Lehmann's bounds on four ¹A′ levels of BH₂⁵⁺ (isosceles triangle with apex angle 120°, R = 0.6 bohr)

Two electrons move in the continuum around fixed nuclei: B and H(2) are each a distance R from H(1), at an angle of 120°, where R = 0.6. In atomic units Ĥ = h₁ + h₂ + 1/r₁₂, with h = −∇²/2 − 5/r_B − 1/r_H(1) − 1/r_H(2). Energies omit the nuclear repulsion, 1/0.6 + 5/0.6 + 5/1.0392 ≈ 14.811. The point group is Cs, with B at (0.23, 0, 0), H(1) at (−0.34, −0.20, 0) and H(2) at (−0.79, 0.20, 0). In the sector ¹A′ (totally symmetric), the levels are E₀ ≤ E₁ ≤ …, with each multiplet counted once. Enclose the lowest few together.

Energy bounds are rounded outwards (lower ones and ρ down, upper ones up), and certified gaps are rounded up. Heights above E₀ and their percentages come from the printed bounds.

The states of h below −2 are counted by the eigenvalues above 1 of its Birman–Schwinger kernel. Expanding that in 1518 Sturmians, with a bound on the rest, shows that eigenvalue number 15 is at most 0.917, so there are only 14: 10×a′ + 4×a″. Gaussian orbitals |i⟩ approximate those, and 10×a′ + 4×a″ more allow for correlation. Bounds on their residuals prove h ≥ Σ eᵢ|i⟩⟨i| − 2(1 − P), where P projects on all 28. These are the main ones used below, with their radius about the centre of charge, their mean inverse distance from each kind of centre (which shows where they sit) and their e:

orbital | √⟨r²⟩ | ⟨1/r_B⟩ | ⟨1/r_H(1)⟩ | ⟨1/r_H(2)⟩ | e
1a′ | 0.401 | 4.99 | 1.73 | 0.99 | −15.162
2a′ | 0.812 | 1.54 | 2.11 | 1.74 | −6.448
3a′ | 0.940 | 1.40 | 1.25 | 0.97 | −5.136
4a′ | 1.2 | 1.36 | 0.88 | 0.65 | −4.563
5a′ | 1.5 | 0.91 | 0.95 | 1.17 | −3.053
6a′ | 1.6 | 0.79 | 0.83 | 0.80 | −2.774
7a′ | 1.9 | 0.72 | 0.81 | 0.73 | −2.748

Without repulsion a configuration has its bare energy, the sum of its e. A state with an electron outside P is only known to lie above −15.162 − 2 = −17.162, a ceiling on every bound from these orbitals. Bazley's projection restores part of the repulsion: by Cauchy–Schwarz, 1/r₁₂ is at least the operator that is (Q r₁₂ Q)⁻¹ on a set Q of configurations and 0 elsewhere, so that replacement lowers every level.

Alone in Q, a configuration is lifted by 1/⟨r₁₂⟩, which is less than its true ⟨1/r₁₂⟩, while the others stay at their bare energies. The lowest few are:

sector | configuration | bare | ⟨r₁₂⟩ | bare + 1/⟨r₁₂⟩ | ⟨1/r₁₂⟩
¹A′ | (1a′)² | −15.162 − 15.162 = −30.324 | 0.4377 | −28.04 | 3.12
¹A′ | 1a′ 2a′ | −15.162 − 6.448 = −21.610 | 0.8774 | −20.47 | 1.55
¹A′ | 1a′ 3a′ | −15.162 − 5.136 = −20.298 | 0.8962 | −19.18 | 1.46
¹A′ | 1a′ 4a′ | −15.162 − 4.563 = −19.725 | 1.078 | −18.80 | 1.30
¹A′ | 1a′ 5a′ | −15.162 − 3.053 = −18.215 | 1.514 | −17.55 | 0.910
¹A′ | 1a′ 6a′ | −15.162 − 2.774 = −17.936 | 1.554 | −17.29 | 0.793
¹A′ | 1a′ 7a′ | −15.162 − 2.748 = −17.910 | 1.804 | −17.36 | 0.710

That projection supplies a ρ ≤ Eₙ. Take the lowest n Ritz functions ψ of K correlated Gaussians, with upper bounds λ and residuals r = (Ĥ − λ)ψ. If their matrix of (Ĥ − x)(Ĥ − ρ) has k negative eigenvalues, then at least k levels lie between x and ρ, so Eₙ₋ₖ > x. That is Lehmann's bound. Even with half its kinetic energy, h is certified to stay above −29. So with T the electrons' kinetic energy and any s > 0, Ĥ + c ≥ (T + s)/2 for c = 58 + s/2. Dividing the product by Ĥ + c gives a weighted bound, in which (ρ + c)μ takes the place of ‖r‖² when x is near λ, for a certified μ ≥ 2⟨r|(T + s)⁻¹|r⟩. For comparison, "one by one" estimates the gap from applying that to single functions from the top down, each taking as its ρ the better of the result for the level above and Bazley's bound on it.

¹A′ has 20·21/2 (a′⊗a′) + 8·9/2 (a″⊗a″) = 246 configurations. With Q made from the lowest orbitals:

orbitals | size of Q | E₀ ≥ | E₁ ≥ | E₂ ≥ | E₃ ≥ | E₄ ≥
1 | 1 | −28.040 | −21.610 | −20.298 | −19.725 | −18.215
2 | 3 | −27.997 | −20.436 | −20.298 | −19.725 | −18.215
3 | 6 | −27.993 | −20.434 | −19.725 | −19.180 | −18.215
4 | 7 | −27.989 | −20.433 | −19.725 | −19.180 | −18.215
6 | 16 | −27.935 | −20.394 | −19.179 | −18.752 | −17.936
9 | 31 | −27.928 | −20.375 | −19.168 | −18.746 | −17.718
14 | 65 | −27.914 | −20.372 | −19.128 | −18.709 | −17.519
21 | 141 | −27.833 | −20.297 | −19.066 | −18.640 | −17.450
28 | 246 | −27.551 | −20.212 | −18.995 | −18.567 | −17.403

Take n = 4, ρ = −17.403, s = 20 and c = 68. In brackets is each Ritz value's gap to its weighted lower bound, with both rounded outwards:

K | λ₀ | λ₁ | λ₂ | λ₃ | seconds
8 | −26.855 (24.021) | −19.475 (22.419) | −18.329 (16.996) | −17.890 (13.598) | 0.3
16 | −27.274 (1.274) | −19.955 (7.900) | −18.689 (8.753) | −18.385 (6.608) | 0.5
32 | −27.336 (0.243) | −20.107 (1.708) | −18.901 (2.727) | −18.494 (2.350) | 1
64 | −27.354 (0.041) | −20.148 (0.337) | −18.946 (0.716) | −18.524 (0.606) | 2.2
128 | −27.3575 (0.0064) | −20.155 (0.058) | −18.956 (0.116) | −18.531 (0.091) | 7.3
256 | −27.35792 (0.00089) | −20.1568 (0.0097) | −18.958 (0.025) | −18.532 (0.015) | 28

At K = 256, the certified gaps compare with the estimates from the matrix's diagonal alone:

level | ‖r‖²/(ρ − λ) | unweighted gap | μ(ρ + c)/(ρ − λ) | weighted gap | one by one
E₀ | 8.39/9.95492 ≈ 0.84 | 0.93 | 0.000173·50.597/9.95492 ≈ 0.00088 | 0.00089 | 0.0012
E₁ | 9.83/2.7538 ≈ 3.6 | 7.0 | 0.000525·50.597/2.7538 ≈ 0.0096 | 0.0097 | 0.022
E₂ | 10.2/1.555 ≈ 6.6 | 6.6 | 0.000733·50.597/1.555 ≈ 0.024 | 0.025 | 0.088
E₃ | 9.73/1.129 ≈ 8.6 | 5.2 | 0.000320·50.597/1.129 ≈ 0.014 | 0.015 | 0.014

level | leading configurations (uncertified) | best enclosure | height above E₀
E₀ | (1a′)² 98% | [−27.35881, −27.35792] | —
E₁ | 1a′ 2a′ 97% | [−20.1665, −20.1568] | [7.19142, 7.20201] (±0.074%)
E₂ | 1a′ 3a′ 96% | [−18.983, −18.958] | [8.37492, 8.40081] (±0.15%)
E₃ | 1a′ 4a′ 95% | [−18.547, −18.532] | [8.81092, 8.82681] (±0.090%)